A particle in a floor plan of 15 rectangles

· · · A ·
B C D E ·
F G H I J
K L M · ·
· N O · ·

The columns are 3, 3, 2, 2 and 2 wide, and the rows, from the top, 4, 1, 2, 2 and 4 high. Bound the lowest eigenvalue λ of the continuum −∇² in the lettered region, with ψ = 0 on its walls. Is the five-point finite-difference eigenvalue a bound here?

Bounds are rounded outwards (lower ones down, upper ones up). Gaps and percentages come from the printed bounds.

Enlarging the region lowers λ, so the enclosing 12×13 box gives λ ≥ π²(1/144 + 1/169) ≥ 0.1269. Rounding it into a disc of the same area 78 also lowers it (Faber–Krahn), so λ ≥ 2.4048²π/78 ≥ 0.2329. Along a wall-to-wall chord of length ℓ, the kinetic energy is at least π²/ℓ² per unit probability. Summed over the axis-parallel chords through a point, 1/ℓ² is 1/144 + 1/81 = 25/1296 in G and H; 1/100 + 1/81 = 181/8100 in C and D; 1/144 + 1/49 = 193/7056 in I; 1/81 + 1/64 = 145/5184 in L and M; 1/100 + 1/49 = 149/4900 in E; 1/144 + 1/25 = 169/3600 in F; and no less in A, B, J, K, N and O. So λ ≥ 25π²/1296 ≥ 0.1903.

The inscribed 5×9 rectangle CDGHLMNO gives λ ≤ 106π²/2025 ≤ 0.5167. A better trial state mixes the normalized ground states of two rectangles, each extended by zero: u₁ on CDGHLMNO (5×9, level 0.5167) and u₂ on BCDFGHKLM (8×5, level 0.5490). Where they overlap, (∫uᵢuⱼ, ∫∇uᵢ·∇uⱼ) is (0.515, 0.143) for u₁u₂. These are rounded to the safe side, and ψ = 5u₁ + 4u₂ has ∫ψ² ≥ 61.6 and ∫|∇ψ|² ≤ 27.4215, so λ ≤ 0.4452.

Hersch's method gives each shared edge its own number p, and adds p∫ψ² over that edge to the energy on one side and −p∫ψ² on the other, which changes nothing in total. Each rectangle then separates into intervals with these Robin coefficients at their ends (∞ at walls), and λ is at least the lowest rectangle's level. The table gives each interval's two coefficients and its ground state, with rounded constants and coordinates measured within the rectangle, and adds up the exact levels, each rounded down.

rectangle | x ends: ground state | y ends: ground state | level ≥
A | (∞, ∞): sin(πx/2) | (−1.44, ∞): sinh(1.44(4−y)) | 2.467 − 2.074 = 0.393
B | (∞, −0.22): sin(0.325x) | (−0.9, ∞): sin(0.542(1−y)) | 0.105 + 0.294 = 0.399
C | (0.22, 0.24): cos(0.370x − 0.54) | (−0.92, ∞): sin(0.486(1−y)) | 0.137 + 0.236 = 0.373
D | (−0.24, 0.1): cosh(0.322(2−x) + 0.32) | (−0.83, ∞): sin(0.702(1−y)) | −0.104 + 0.492 = 0.388
E | (−0.1, ∞): sin(0.716(2−x)) | (−0.66, 1.44): sinh(0.368(1−y) + 0.26) | 0.512 − 0.136 = 0.376
F | (∞, −0.25): sin(0.282x) | (0.03, 0.9): sin(0.542(2−y) + 0.54) | 0.079 + 0.293 = 0.372
G | (0.25, 0.23): cos(0.377x − 0.59) | (−0.06, 0.92): sin(0.482(2−y) + 0.48) | 0.142 + 0.232 = 0.374
H | (−0.23, 0.88): sin(0.291(2−x) + 0.32) | (0.04, 0.83): sin(0.536(2−y) + 0.57) | 0.084 + 0.287 = 0.371
I | (−0.88, 1.45): sinh(0.866(2−x) + 0.69) | (∞, 0.66): sin(1.06y) | −0.751 + 1.130 = 0.379
J | (−1.45, ∞): sinh(1.44(2−x)) | (∞, ∞): sin(πy/2) | −2.077 + 2.467 = 0.390
K | (∞, −0.52): sinh(0.457x) | (∞, −0.03): sin(0.766y) | −0.209 + 0.586 = 0.377
L | (0.52, 0.26): cos(0.456x − 0.85) | (0.32, 0.06): cos(0.407y − 0.67) | 0.208 + 0.165 = 0.373
M | (−0.26, ∞): sin(0.572(2−x)) | (0.15, −0.04): cos(0.214y − 0.61) | 0.327 + 0.045 = 0.372
N | (∞, 0.28): sin(0.658x) | (∞, −0.32): sinh(0.236y) | 0.432 − 0.056 = 0.376
O | (−0.28, ∞): sin(0.550(2−x)) | (∞, −0.15): sin(0.263y) | 0.302 + 0.069 = 0.371

Hence λ ≥ 0.371, set by H and O. Subdividing tightens this. Each row below uses the optimal p on its grid for the lower bound, and Rayleigh–Ritz with piecewise biquadratic functions for the upper one. Graded parts grow as 1:3:5:… from both ends.

parts per side | numbers p | functions | lower | upper | gap/upper | time
1 | 20 | 41 | 0.374 | 0.401 | 6.7% | 8 ms
2 equal | 100 | 201 | 0.384 | 0.398 | 3.5% | 20 ms
4 equal | 440 | 881 | 0.3902 | 0.3967 | 1.6% | 50 ms
8 equal | 1840 | 3681 | 0.3934 | 0.3962 | 0.71% | 0.3 s
8 graded | 1840 | 3681 | 0.3945 | 0.3960 | 0.38% | 0.2 s
16 graded | 7520 | 15041 | 0.39550 | 0.39592 | 0.11% | 0.9 s

The certificate's 0.371 closes 85% of the gap between Faber–Krahn's 0.2329 and the upper bound 0.39592.

On a box, the five-point Laplacian always underestimates λ. On this region it gives, in floating point:

spacing | inner points | eigenvalue | verdict
1/2 | 263 | 0.39960 | too high
1/3 | 628 | 0.39837 | too high
1/4 | 1149 | 0.39770 | too high
1/6 | 2659 | 0.39703 | too high
1/8 | 4793 | 0.39670 | too high
1/12 | 10933 | 0.39639 | too high

So it is not a lower bound here.